He⁺ in a magic-angle cone with a Neumann wall: local-energy bounds

In atomic units, H = −½∇² − 2/r acts in the 3D continuum region r < 4, cos θ > 1/√3, with ∂ψ/∂r = 0 at r = 4 and ψ = 0 on the cone. Bound E, the lowest level with the angular factor 3cos²θ − 1, from both sides. Levels are counted within that sector.

Bounds are rounded outwards (lower ones down, upper ones up). Gaps come from the printed numbers.

The angular factor is an eigenfunction of the angular Laplacian with eigenvalue −6. Put r = 4x and write the radial function as r² f(x). On 0 < x < 1,
  Hf = [−x f″ − 6f′ − 16f]/(32x).
The boundary condition is f′(1) = −2f(1). If f > 0 inside, E lies between the extremes of the local energy e = Hf/f (Barta). For e to stay finite, f needs f′(0) = −(8/3)f(0) (the cusp).

For f = a₀ + a₁x + a₂x² that means 8a₀ + 3a₁ = 0 and 2a₀ + 3a₁ + 4a₂ = 0, so f = 6 − 16x + 9x². It has a zero between 0 and 3/4, since f(3/4) = −15/16, and gives no bound.

Degree 4 allows:
  f = 9 − 24x + 32x² − 22x³ + 6x⁴,
  f′ = −24 + 64x − 66x² + 24x³,
  f″ = 64 − 132x + 72x²,
  32x·Hf = −64x + 16x² + 136x³ − 96x⁴,
  e = (−8 + 2x + 17x² − 12x³)/(36 − 96x + 128x² − 88x³ + 24x⁴).
Expand both polynomials in x^j(1 − x)^(4 − j):
j | numerator | denominator | ratio
0 | −8 | 36 | −0.222
1 | −30 | 48 | −0.625
2 | −25 | 56 | −0.446
3 | −4 | 24 | −0.167
4 | −1 | 4 | −0.250
The denominators are positive, so f has no other zero and e is a weighted mean of the ratios. Rows 1 and 3, rounded outwards, prove −0.625 ≤ E ≤ −0.166. Subdivision sharpens that to −0.407 ≤ E ≤ −0.222, with e least near x = 0.46.

Degree 7 does better:
  f = 111 − 296x + 411x² − 383x³ + 260x⁴ − 127x⁵ + 40x⁶ − 6x⁷,
  f′ = −296 + 822x − 1149x² + 1040x³ − 635x⁴ + 240x⁵ − 42x⁶,
  f″ = 822 − 2298x + 3120x² − 2540x³ + 1200x⁴ − 252x⁵,
  32x·Hf = −1018x + 2616x² − 3232x³ + 2190x⁴ − 608x⁵ − 136x⁶ + 96x⁷,
  e = (−509 + 1308x − 1616x² + 1095x³ − 304x⁴ − 68x⁵ + 48x⁶)/(1776 − 4736x + 6576x² − 6128x³ + 4160x⁴ − 2032x⁵ + 640x⁶ − 96x⁷).
Expand both polynomials in x^j(1 − x)^(7 − j):
j | numerator | denominator | ratio
0 | −509 | 1776 | −0.28660
1 | −2255 | 7696 | −0.29301
2 | −4457 | 15456 | −0.28837
3 | −5180 | 17872 | −0.28984
4 | −3739 | 12848 | −0.29102
5 | −1639 | 5696 | −0.28775
6 | −415 | 1440 | −0.28819
7 | −46 | 160 | −0.28750
Rows 1 and 0, rounded outwards, prove −0.29301 ≤ E ≤ −0.28659. Subdivision sharpens that to −0.28995 ≤ E ≤ −0.28659, with e least near x = 0.34.

The next level in the sector is Δ ≈ 0.991 higher. Polynomials fitted to flatten e about a numerical solution's energy, checked exactly, give:
degree | lower | upper | gap/Δ | seconds
4 | −0.37 | −0.21 | 0.16 | 0.006
6 | −0.2899 | −0.2870 | 0.0029 | 0.01
8 | −0.288535 | −0.288504 | 3.1e-5 | 0.01
10 | −0.28851976 | −0.28851956 | 2.0e-7 | 0.02

At E ≈ −0.28852 the eigenfunction's series begins 1 − 2.67x + 3.71x² − 3.50x³ + 2.51x⁴ − 1.45x⁵, and f/111 begins 1 − 2.67x + 3.70x² − 3.45x³ + 2.34x⁴ − 1.14x⁵. The printed f of degree 7 has ⟨r⟩ ≈ 3.186, against 3.186 for the eigenfunction (both uncertified). Its bounds are 0.0034 Δ apart, while its mean energy is only 4.8e-7 Δ above E (from unrounded values).

Local-energy bounds on the same level with ∂ψ/∂r = −σψ at r = 4:
σ | lower | upper
0 | −0.28852 | −0.28851
0.2 | −0.21057 | −0.21056
2 | 0.04947 | 0.04948
∞ (ψ = 0) | 0.18423 | 0.18424
The level crosses zero between σ = 0.2 and 2.